A conformal image of the disc, of degree 9

The region is the image of |z| < 1 under f = z + z²/20 + z³/10 + z⁵/25 − 2z⁹/45. Bound the lowest eigenvalue λ of the continuum −∇² with a hard wall.

Bounds are rounded outwards (lower ones down, upper ones up). Gaps and percentages come from the printed bounds.

Here f′ = 1 + z/10 + 3z²/10 + z⁴/5 − 2z⁸/5, and 1/10 + 3/10 + 1/5 + 2/5 ≤ 1, so Re f′ > 0 and f is one-to-one. Pulled back to the disc, with z = r exp(iθ), the problem is −∇²ψ = λ|f′|²ψ. The area is π(1 + 1/200 + 3/100 + 1/125 + 4/225) ≤ 1.06078π, so with j = 2.4048255…, Faber–Krahn gives λ ≥ j²/1.06078 ≥ 5.451. The trial state 1 − r² gives λ ≤ 1/(1/6 + 1/2400 + 3/2000 + 1/5250 + 2/12375) ≤ 5.920. The torsion function solves −∇²w₁ = |f′|² term by term:

source | term of w₁ | ∫source×w₁/π
1 | (1 − r²)/4 | 0.128069
r²/100 | (1 − r⁴)/1600 | 0.000429
9r⁴/100 | (1 − r⁶)/400 | 0.001939
r⁸/25 | (1 − r¹⁰)/2500 | 0.000346
4r¹⁶/25 | (1 − r¹⁸)/2025 | 0.000465
r/5 × cos θ | (r − r³)/40 × cos θ | 0.000479
3r³/50 × cos θ | (r − r⁵)/400 × cos θ | 0.000073
3r²/5 × cos 2θ | (r² − r⁴)/20 × cos 2θ | 0.001350
3r⁶/25 × cos 2θ | (r² − r⁸)/500 × cos 2θ | 0.000109
r⁵/25 × cos 3θ | (r³ − r⁷)/1000 × cos 3θ | 0.000001
2r⁴/5 × cos 4θ | (r⁴ − r⁶)/50 × cos 4θ | 0.000116
−4r¹²/25 × cos 4θ | −(r⁴ − r¹⁴)/1125 × cos 4θ | −0.000015
−6r¹⁰/25 × cos 6θ | −(r⁶ − r¹²)/450 × cos 6θ | 0.000007
−2r⁹/25 × cos 7θ | −(r⁷ − r¹¹)/900 × cos 7θ | 0.000001
−4r⁸/5 × cos 8θ | −(r⁸ − r¹⁰)/45 × cos 8θ | 0.000099

The last column adds up to m₁ ≤ 0.13347. The disc with the same torsional rigidity πm₁ has a lower level (Kohler-Jobin), so λ ≥ j²/√(8m₁) ≥ 5.5966. Iterate −∇²wₙ₊₁ = |f′|²wₙ exactly, with mₙ = ∫|f′|²wₙ/π and m₀ = area/π. Then wₙ has the energy m₂ₙ₋₁/m₂ₙ, an upper bound, and the variance m₂ₙ₋₂/m₂ₙ − (m₂ₙ₋₁/m₂ₙ)². From below, Payne–Rayner's (∫ψ)² ≥ (4π/λ)∫ψ² gives λ²ⁿ⁺¹ ≥ 4/m₂ₙ, and Temple can use λ₂ ≥ 10.9, twice Faber–Krahn's bound (Krahn–Szegő).

n | m₂ₙ₋₁ | m₂ₙ | variance | Payne–Rayner | Temple | upper | Temple's gap/upper | time so far
1 | 0.1334676 | 0.02261213 | 12.073 | 5.6135 | 3.486 | 5.903 | 41% | 5 ms
2 | 0.003958297 | 0.0006967315 | 0.18 | 5.6467 | 5.647 | 5.682 | 0.62% | 40 ms
3 | 0.0001227672 | 2.163682×10⁻⁵ | 0.0070 | 5.6546 | 5.6726 | 5.6740 | 0.025% | 0.2 s

The best mixtures of the first two, three and four iterates put λ in [5.658, 5.676], [5.673578, 5.673665] and [5.673654, 5.673656]. Against the last upper bound, Faber–Krahn is 3.9% too low, and Kohler-Jobin 1.4%.